Contact forces on a line: energy bounds for AAAAABB with masses 1 : 1

Particles on a continuous line, at zero total momentum, have H = Σpᵢ²/2mᵢ − Σgᵢⱼ δ(xᵢ − xⱼ), with ħ = 1, masses m_A = 1 and m_B = 1, and couplings g_AA = 3, g_AB = 4 and g_BB = 1. Like particles are bosons. Bound the bottom E of the spectrum of AAAAABB, and test its stability.

Bounds given as decimals are rounded outwards (lower ones down, upper ones up), and decimal values of ε down. Percentages come from the printed numbers.

Pairs. If the kinetic energy is shared out as Σaᵢⱼpᵢⱼ², with pᵢⱼ conjugate to xᵢ − xⱼ, each attractive pair contributes at least −g²/4a. With μ the reduced mass, the naive a = 1/(12μ) drops the pairs' overall motion, and Hall and Post's a = (mᵢ + mⱼ)/(2μΣm) does not. Their optimized version also mixes spectators' momenta into each pᵢⱼ (particles are numbered alphabetically). Percentages are gaps to the best upper bound, relative to its size.
The attractive pairs AA, AB and BB get a = (1/6, 1/6, 1/6) and E ≥ 10 × (−27/2) + 10 × (−24) − 3/2 = −753/2 (134%), or a = (2/7, 2/7, 2/7) and E ≥ 10 × (−63/8) + 10 × (−14) − 7/8 = −1757/8 (36%). With p₁₂ = (p₁ − p₂)/2, p₁₆ = (p₁ − p₆)/2 − (1/48)(p₂ + p₃ + p₄ + p₅) + (1/48)p₇ and p₆₇ = (p₆ − p₇)/2, the shares can be a = (0.2543, 0.3356, 0.08949), rounded down, and E ≥ −210.5 (31%).

Orderings. Cut space into the orderings of the particles, and split each contact's g into shares y and y′ for the two orderings that meet there. In one ordering, give the particles numbers u that step up by y from left to right. Completing the squares |∂ᵢΨ + 2mᵢuᵢΨ|², with Σmu shifted to 0, absorbs those shares and leaves the energy ε = −2[Σmu² − (Σmu)²/Σm], so E ≥ min ε. One choice is y = g/2. Another is Barta's, 2mᵢuᵢ = −∂ᵢ ln ψ for ψ = exp(−Σκᵢⱼ|xᵢ − xⱼ|) with κ = μg, and then ε is ψ's local energy. Mirror images are counted together.
Here κ = 3/2 (AA), 2 (AB) and 1/2 (BB).
ordering | ε for y = g/2 | 2mu from ψ | its ε
AAAAABB | −124 | −10, −7, −4, −1, 2, 19/2, 21/2 | −741/4
AAAABAB | −1207/7 | −10, −7, −4, −1, 11/2, 6, 21/2 | −685/4
AAAABBA | −124 | −10, −7, −4, −1, 11/2, 13/2, 10 | −677/4
AAABAAB | −1228/7 | −10, −7, −4, 3/2, 3, 6, 21/2 | −645/4
AAABABA | −1357/7 | −10, −7, −4, 3/2, 3, 13/2, 10 | −637/4
AAABBAA | −124 | −10, −7, −4, 3/2, 5/2, 7, 10 | −645/4
AABAAAB | −1203/7 | −10, −7, −5/2, 0, 3, 6, 21/2 | −621/4
AABAABA | −1328/7 | −10, −7, −5/2, 0, 3, 13/2, 10 | −613/4
AABABAA | −201 | −10, −7, −5/2, 0, 5/2, 7, 10 | −621/4
ABAAAAB | −1132/7 | −10, −13/2, −3, 0, 3, 6, 21/2 | −613/4
ABAAABA | −179 | −10, −13/2, −3, 0, 3, 13/2, 10 | −605/4
BAAAAAB | −145 | −21/2, −6, −3, 0, 3, 6, 21/2 | −621/4
Halving is limited by AABABAA, where u = (0, 3/2, 7/2, 11/2, 15/2, 19/2, 11) and E ≥ −2[1249/4 − (77/2)²/7] = −201 (25%). Barta's choice is limited by AAAAABB, and gives E ≥ −741/4 (15%).

Best shares. Maximizing min ε, with y + y′ ≥ g at each contact, is a convex problem, whose solution is rounded here. The last column compares its multipliers with the orderings' probabilities in the best one-term trial state shown below, each rounded so that they add up to 1.
ordering | y | ε | probability
AAAAABB | 1.5, 1.5, 1.5, 1.5, 3.118, 0.5 | −161.2 | 0.083 / 0.069
AAAABAB | 1.5, 1.5, 1.5, 2.687, 0.882, 1.924 | −161.2 | 0.091 / 0.084
AAAABBA | 1.5, 1.5, 1.5, 2.909, 0.5, 2.076 | −161.1 | 0.092 / 0.088
AAABAAB | 1.5, 1.5, 2.304, 1.313, 1.5, 2.067 | −161.1 | 0.096 / 0.094
AAABABA | 1.5, 1.5, 2.479, 1.091, 1.631, 1.933 | −161.1 | 0.098 / 0.099
AAABBAA | 1.5, 1.5, 2.649, 0.5, 2.369, 1.5 | −161.1 | 0.095 / 0.096
AABAAAB | 1.5, 1.948, 1.696, 1.5, 1.5, 2.175 | −161.2 | 0.099 / 0.101
AABAABA | 1.5, 2.091, 1.521, 1.5, 1.781, 1.825 | −161.2 | 0.101 / 0.107
AABABAA | 1.5, 2.219, 1.351, 1.351, 2.219, 1.5 | −161.2 | 0.050 / 0.052
ABAAAAB | 1.613, 2.052, 1.5, 1.5, 1.5, 2.271 | −161.1 | 0.098 / 0.105
ABAAABA | 1.729, 1.909, 1.5, 1.5, 1.909, 1.729 | −161.1 | 0.051 / 0.055
BAAAAAB | 2.387, 1.5, 1.5, 1.5, 1.5, 2.387 | −161.1 | 0.046 / 0.050
So E ≥ −161.2, and with six decimals in y, E ≥ −161.097 (0.060%, 0.1 s).

Upper bounds. The state exp(−Σ c × gap between neighbours) is continuous if each rate c depends only on the two groups that the gap separates, and an ordering then has weight Π1/c, as does its mirror image.
Barta's ψ has c = 10 (A|AAAABB), 21/2 (B|AAAAAB), 17 (AA|AAABB), 33/2 (AB|AAAAB), 20 (BB|AAAAA), 21 (AAA|AABB), 39/2 (AAB|AAAB) and 22 (ABB|AAAA), and the weighted mean of its ε gives E ≤ −160.7. A sum of six such terms gives −161.000 (11 s).

Result. The same method bounds the fragments, whose energies are the break-up thresholds. For the whole cluster, −161.097 ≤ E ≤ −161.000. The thresholds obey E(AAAABB) ≥ −102.073, E(AAAAAB) ≥ −97.871, E(AAAAB) + E(AB) ≥ −62.228 and E(AAABB) + E(AA) ≥ −60.910, and the rest are no lower than the last, so AAAAABB is stable by at least 58.